Testing eight moments of two boson modes

The a are boson annihilation operators. Does any state have these means?
  (a) ⟨a₂⟩ = −0.95, ⟨a₁†a₁⟩ = 0.8, ⟨a₂†a₂⟩ = 1.25, ⟨a₁†a₁a₂⟩ = −0.35, ⟨a₂†a₁a₂⟩ = −0.7, ⟨a₂†²a₂²⟩ = 0.8, ⟨a₂†²a₁a₂⟩ = −0.5, ⟨a₁†a₂†a₁a₂⟩ = 0.15
  (b) ⟨a₂⟩ = 0.78, ⟨a₁†a₁⟩ = 0.66, ⟨a₂†a₂⟩ = 0.46, ⟨a₁†a₁a₂⟩ = 0.18, ⟨a₂†a₁a₂⟩ = 0.08, ⟨a₂†²a₂²⟩ = 0.52, ⟨a₂†²a₁a₂⟩ = 0.28, ⟨a₁†a₂†a₁a₂⟩ = 0.12
  (c) ⟨a₂⟩ = −0.34, ⟨a₁†a₁⟩ = 1.2, ⟨a₂†a₂⟩ = 0.56, ⟨a₁†a₁a₂⟩ = 0.86, ⟨a₂†a₁a₂⟩ = 0.48, ⟨a₂†²a₂²⟩ = 0.32, ⟨a₂†²a₁a₂⟩ = −0.68, ⟨a₁†a₂†a₁a₂⟩ = 0.22
  (d) ⟨a₂⟩ = −0.4, ⟨a₁†a₁⟩ = 0.48, ⟨a₂†a₂⟩ = 0.2, ⟨a₁†a₁a₂⟩ = 0.5, ⟨a₂†a₁a₂⟩ = 0.5, ⟨a₂†²a₂²⟩ = 0, ⟨a₂†²a₁a₂⟩ = 0.3, ⟨a₁†a₂†a₁a₂⟩ = 0.8

(a) For A = x₁·a₁† + x₂·a₁†a₂ + x₃·a₂†a₂ with real x, every state has ⟨A†A⟩ = xᵀMx ≥ 0. Here Mᵢⱼ is the real part of ⟨Oᵢ†Oⱼ⟩, for the operators O in A. The given means are real, so the adjoint of each operator has the same mean:
  M₁₁ = 1 + ⟨a₁†a₁⟩; M₁₂ = ⟨a₂⟩ + ⟨a₁†a₁a₂⟩; M₁₃ = ⟨a₂†a₁a₂⟩
  M₂₂ = ⟨a₂†a₂⟩ + ⟨a₁†a₂†a₁a₂⟩; M₂₃ = ⟨a₂†²a₁a₂⟩
  M₃₃ = ⟨a₂†a₂⟩ + ⟨a₂†²a₂²⟩
With the given numbers, M = [[1.8, −1.3, −0.7], [−1.3, 1.4, −0.5], [−0.7, −0.5, 2.05]]. No principal 2 × 2 minor is negative. Completing squares,
  20xᵀMx = (1/7)(−13x₁ + 14x₂ − 5x₃)² + (1/581)(83x₁ − 163x₃)² − (689/83)x₃².

The squared forms are independent, so a negative coefficient makes xᵀMx negative for some x, and no state has these means. For example, A = 2a₁† + 2a₁†a₂ + a₂†a₂ demands 4 + 8⟨a₂⟩ + 4⟨a₁†a₁⟩ + 5⟨a₂†a₂⟩ + 4⟨a₂†a₁a₂⟩ + 8⟨a₁†a₁a₂⟩ + 4⟨a₂†²a₁a₂⟩ + 4⟨a₁†a₂†a₁a₂⟩ + ⟨a₂†²a₂²⟩ ≥ 0, but 4 + 8·(−0.95) + 4·0.8 + 5·1.25 + 4·(−0.7) + 8·(−0.35) + 4·(−0.5) + 4·0.15 + 0.8 = −0.35.

(b) With the given numbers, M = [[1.66, 0.96, 0.08], [0.96, 0.58, 0.28], [0.08, 0.28, 0.98]]. Completing squares,
  50xᵀMx = (1/29)(48x₁ + 29x₂ + 14x₃)² + (1/2987)(103x₁ − 556x₃)² − (6309/103)x₃².

No state has these means: A = 2a₁† − 3a₁†a₂ + a₂†a₂ demands 4 − 12⟨a₂⟩ + 4⟨a₁†a₁⟩ + 10⟨a₂†a₂⟩ + 4⟨a₂†a₁a₂⟩ − 12⟨a₁†a₁a₂⟩ − 6⟨a₂†²a₁a₂⟩ + 9⟨a₁†a₂†a₁a₂⟩ + ⟨a₂†²a₂²⟩ ≥ 0, but 4 − 12·0.78 + 4·0.66 + 10·0.46 + 4·0.08 − 12·0.18 − 6·0.28 + 9·0.12 + 0.52 = −0.04.

(c) With the given numbers, M = [[2.2, 0.52, 0.48], [0.52, 0.78, −0.68], [0.48, −0.68, 0.88]]. Completing squares,
  50xᵀMx = (1/11)(12x₁ − 17x₂ + 22x₃)² + (35/11)(7x₁ + 2x₂)² − 59x₁².

No state has these means: A = a₁† − 2a₁†a₂ − 2a₂†a₂ demands 1 − 4⟨a₂⟩ + ⟨a₁†a₁⟩ + 8⟨a₂†a₂⟩ − 4⟨a₂†a₁a₂⟩ − 4⟨a₁†a₁a₂⟩ + 8⟨a₂†²a₁a₂⟩ + 4⟨a₁†a₂†a₁a₂⟩ + 4⟨a₂†²a₂²⟩ ≥ 0, but 1 − 4·(−0.34) + 1.2 + 8·0.56 − 4·0.48 − 4·0.86 + 8·(−0.68) + 4·0.22 + 4·0.32 = −0.6.

(d) With the given numbers, M = [[1.48, 0.1, 0.5], [0.1, 1, 0.3], [0.5, 0.3, 0.2]]. Completing squares,
  50xᵀMx = (5/2)(5x₁ + 3x₂ + 2x₃)² + (5/22)(−13x₁ + 11x₂)² − (296/11)x₁².

No state has these means: A = a₁† + a₁†a₂ − 3a₂†a₂ demands 1 + 2⟨a₂⟩ + ⟨a₁†a₁⟩ + 10⟨a₂†a₂⟩ − 6⟨a₂†a₁a₂⟩ + 2⟨a₁†a₁a₂⟩ − 6⟨a₂†²a₁a₂⟩ + ⟨a₁†a₂†a₁a₂⟩ + 9⟨a₂†²a₂²⟩ ≥ 0, but 1 + 2·(−0.4) + 0.48 + 10·0.2 − 6·0.5 + 2·0.5 − 6·0.3 + 0.8 = −0.32.